Eight pairs in 24 evenly spaced levels, with a repulsion that is offset near the Fermi level

A grain has 24 twofold levels at ε₁, …, ε₂₄ = 0, 1, …, 23. With b_i† creating a pair in level i and n_i = b_i†b_i = 0 or 1, H = Σ 2ε_i n_i − Σ G_ij b_i†b_j, where G_ij = 0 if both i and j lie in 7…10, and −0.6 otherwise. Bound the lowest energy E of 16 electrons that are all paired (735,471 states).

Bounds are rounded outwards (lower ones down, upper ones up). Gaps come from the printed numbers.

The best single filling of eight levels gives E ≤ 56 + 3.6 = 59.6. Second-order perturbation theory lowers that by 0.6²/5.4 + 0.6²/6.6 + 0.6²/7.4 + 0.6²/7.4 + … (124 terms) ≈ 2.240, to 57.360, which the bounds below show to be under E. ⟨H⟩ is linear in the positive matrix P_ij = ⟨b_i†b_j⟩ of trace 8, and a single pair's energies are ≥ 0.26, 2.30, 4.32, 6.33, …, so E ≥ 8·0.26 = 2.08. Yang's cap of 8·17/24 = 17/3 on P's eigenvalues gives E ≥ (17/3)·0.26 + (7/3)·2.30 ≥ 6.84.

Projected BCS gives E ≤ 58.327, a gain of 1.273 on the single filling, and gaps are shares of that. Minimizing ⟨H⟩ under more and more conditions that every state obeys (⪰ 0 marks a Gram matrix) gives lower bounds:
(1) P ⪰ 0, ⟨n_i⟩ ≤ 1 and Σ⟨n_i⟩ = 8 (300 moments, 90 ms): E ≥ 52.722, gap 440%. This optimum has |P(7,8)| = 0.87, above √((1 − ⟨n₇⟩)(1 − ⟨n₈⟩)) = √((1 − 1.00)(1 − 0.76)), which (2) forbids.
(2) Holes, ⟨b_i b_j†⟩ ⪰ 0 (300 moments, 0.1 s): E ≥ 58.071, gap 20%.
(3) Positive density matrices for all 276 sets of two levels (576 moments, 0.8 s): E ≥ 58.071, no gain to these digits.
(4) ⟨n_i n_j⟩ ⪰ 0 and Σ_j ⟨n_i n_j⟩ = 8⟨n_i⟩ (576 moments, 0.9 s): E ≥ 58.071, no gain to these digits. This optimum violates (5), with the eigenvalue −0.0045 at k = 8.
(5) The 48 matrices ⟨m b_i†b_j + (1 − m) b_j b_i†⟩ ⪰ 0, with m = n_k or 1 − n_k and i, j ≠ k (576 moments, 2 s): E ≥ 58.071, no gain to these digits.
At (5), dropping (2) gives 58.042, (3) gives 58.071 and (4) gives 58.071.

Some of the moments at some of these optima (uncertified), beside the trial states':
optimum | (1) | (2) | (4) | projected BCS
⟨n₁⟩ | 1.00 | 1.00 | 1.00 | 1.00
⟨n₅⟩ | 1.00 | 0.99 | 0.99 | 0.99
⟨n₆⟩ | 1.00 | 0.98 | 0.98 | 0.99
⟨n₇⟩ | 1.00 | 0.98 | 0.98 | 0.99
⟨n₈⟩ | 0.76 | 0.95 | 0.95 | 0.99
⟨n₉⟩ | 0.17 | 0.05 | 0.05 | 0.01
⟨n₁₀⟩ | 0.07 | 0.02 | 0.02 | 0.004
⟨n₁₁⟩ | 0.00 | 0.01 | 0.01 | 0.01
⟨n₁₂⟩ | 0.00 | 0.01 | 0.01 | 0.005
⟨n₂₄⟩ | 0.00 | 0.001 | 0.001 | 0.0009
P(8,1) | −0.38 | −0.002 | −0.002 | 0.005
P(8,7) | 0.87 | 0.03 | 0.03 | 0.01
P(8,9) | 0.36 | 0.17 | 0.17 | −0.03
P(8,10) | 0.23 | 0.09 | 0.09 | −0.03
P(8,24) | 0.00 | −0.01 | −0.01 | −0.01
P's top eigenvalue | 3.08 | 1.10 | 1.10 | 1.07

In all, E is 58.071 to 58.327, with the lower bound from step (2), whose own certificate isn't printed. Other sectors are bounded by separate runs of step (5) and of the trial states. A single electron added to level 9 blocks it and brings ε = 8, for an energy of 66.273 to 66.387, while 8 pairs have 58.071 to 58.327 and 9 have 73.996 to 74.211. The first minus the mean of the other two, an odd–even difference, is 0.004 to 0.354, so an unpaired electron in this level costs energy.